Bounds from concavity in the ionic Hubbard model on a branched chain with six sites per cell at n = 1

Spin-½ electrons move on an infinite one-dimensional lattice with sites A, B, C, D, E and F in each cell. Each cell's bonds, with the far end's cell offset in brackets, are of five types:
  α: A–B
  β: A–C
  γ: B–E, E–B(1)
  δ: D–E
  ζ: D–F
Coordination numbers are 2 for A and D, 3 for B and E, and 1 for C and F.

  H = −Σ_bonds t T_ij + Σ_sites [(U/2) q_i² + ε q_i],

with T_ij = Σ_σ (c†_iσ c_jσ + h.c.) and q_i = n_i − 1. Here t = 1 and U = 4; ε = 1 on A, E and F; ε = −1 on B, C and D. There is n = 1 electron per site, and e is the ground-state energy per site. What do energy bounds at other values of U prove about w = ⟨∂H/∂U⟩ per site, in any ground state at U = 4?

Bounds on e and w are rounded outwards (lower ones down, upper ones up). Gaps come from the printed numbers.

Here w = (1/12)⟨q_i² on A⟩ + (1/12)⟨q_i² on B⟩ + (1/12)⟨q_i² on C⟩ + (1/12)⟨q_i² on D⟩ + (1/12)⟨q_i² on E⟩ + (1/12)⟨q_i² on F⟩, averaged over equivalent terms. The ground state at U = 4 is a trial state at any other U, so e(U) ≤ e(4) + (U − 4)w. A lower bound at a larger U therefore limits w from below, and one at a smaller U from above.

Lower bounds come from Anderson's argument. In a symmetry-averaged state equivalent terms have equal means, so one cell of H − μ Σ q_i has the same mean as any cluster operator h with the same total coefficient for each type of term. That mean is at least the lowest level of h over all particle numbers, or the sum of these if several clusters share h. The coefficients are optimized on the sites A0 B0 C0 E0 (I) and B0 D0 E0 F0 (II), and then on A0 B0 C0 D0 E0 F0 B1 and D0 E0 F0 A1 B1 C1 E1, in 2 s a point. Sites are named by position, so B1 is site B of cell 1. Upper bounds are from matrix-product states of bond dimension up to 56. The gap between the two is given relative to the energy that the upper bound gains over uncorrelated sites, filled at random so as to minimize just the on-site terms. These have energy 0.

At U = 4, with sites numbered from 1 as listed, the coefficients on four sites, at μ = 0, round to
  h on I = −T_12 − T_13 − T_24 + 2 q_1² + 1.92 q_2² + 2 q_3² + 0.08 q_4² + q_1 − 1.02 q_2 − q_3 − 0.02 q_4.
  h on II = −T_13 − T_23 − T_24 + 0.08 q_1² + 2 q_2² + 1.92 q_3² + 2 q_4² + 0.02 q_1 − q_2 + 1.02 q_3 + q_4.
With 0, 1, 2, … electrons the lowest levels are about 7.04, 3.21, −0.11, −1.84, −2.619, −2.02, −1.05, 1.21, 4.96 on I; 4.96, 1.21, −1.05, −2.02, −2.619, −1.84, −0.11, 3.21, 7.04 on II. The proved minima give e ≥ [−2.6188 − 2.6188]/6 ≥ −0.873.

At U = 8, the coefficients on four sites, at μ = 0, round to
  h on I = −T_12 − T_13 − T_24 + 4 q_1² + 4.43 q_2² + 4 q_3² − 0.43 q_4² + q_1 − 0.8 q_2 − q_3 + 0.2 q_4.
  h on II = −T_13 − T_23 − T_24 − 0.43 q_1² + 4 q_2² + 4.43 q_3² + 4 q_4² − 0.2 q_1 − q_2 + 0.8 q_3 + q_4.
The levels are about 12.60, 6.68, 1.40, −1.540, −1.538, −1.20, 1.49, 5.56, 11.40 on I; 11.40, 5.56, 1.49, −1.20, −1.538, −1.540, 1.40, 6.68, 12.60 on II. The proved minima give e ≥ [−1.5403 − 1.5403]/6 ≥ −0.514. A separate certificate, not shown, has less rounded coefficients, and its own minima over all particle numbers give −0.513.

The table's other lower bounds, including all those on 7 sites, come from separate certificates that are not shown. Unless stated otherwise, what follows uses the better lower bound in each row.
U | lower bound, 4 sites | lower bound, 7 sites | upper bound | gap
0 | −1.818 | −1.676 | – | –
1 | −1.502 | −1.347 | – | –
2 | −1.242 | −1.074 | −1.036 | 3.7%
3 | −1.034 | −0.861 | – | –
4 | −0.873 | −0.701 | −0.643 | 9.0%
6 | −0.652 | −0.495 | – | –
8 | −0.513 | −0.375 | −0.341 | 10%
12 | −0.356 | −0.249 | – | –
16 | −0.271 | −0.185 | – | –

The chords from U = 4 are:
  to 0: w ≤ (−0.643 + 1.676)/4 ≤ 0.259
  to 1: w ≤ (−0.643 + 1.347)/3 ≤ 0.235
  to 2: w ≤ (−0.643 + 1.074)/2 ≤ 0.216
  to 3: w ≤ (−0.643 + 0.861) ≤ 0.218
  to 6: w ≥ (−0.495 + 0.643)/2 ≥ 0.074
  to 8: w ≥ (−0.375 + 0.643)/4 ≥ 0.067
  to 12: w ≥ (−0.249 + 0.643)/8 ≥ 0.049
  to 16: w ≥ (−0.185 + 0.643)/12 ≥ 0.038
So 0.074 ≤ w ≤ 0.216, from U = 6 and 2. The trial state has 0.134 (uncertified). With four sites the range is 0.035 to 0.287. The short chord to 3 is not the best, and over so small a step the gap 0.058 amounts to 0.058 in w.

At U = 2 the best chords go to 3 and 1: w ≥ (−0.861 + 1.036) ≥ 0.175 and w ≤ (−1.036 + 1.347) ≤ 0.311, against 0.256 in the trial state.
At U = 8 the best chords go to 12 and 6: w ≥ (−0.249 + 0.341)/4 ≥ 0.023 and w ≤ (−0.341 + 0.495)/2 ≤ 0.077, against 0.042 in the trial state.
Thus w falls by at least 0.098 from U = 2 to 8. Concavity also fills in the table: e(5) is at least the average of −0.701 and −0.495, so at least −0.598, and at most −0.643 + 1 × (0.216) ≤ −0.427.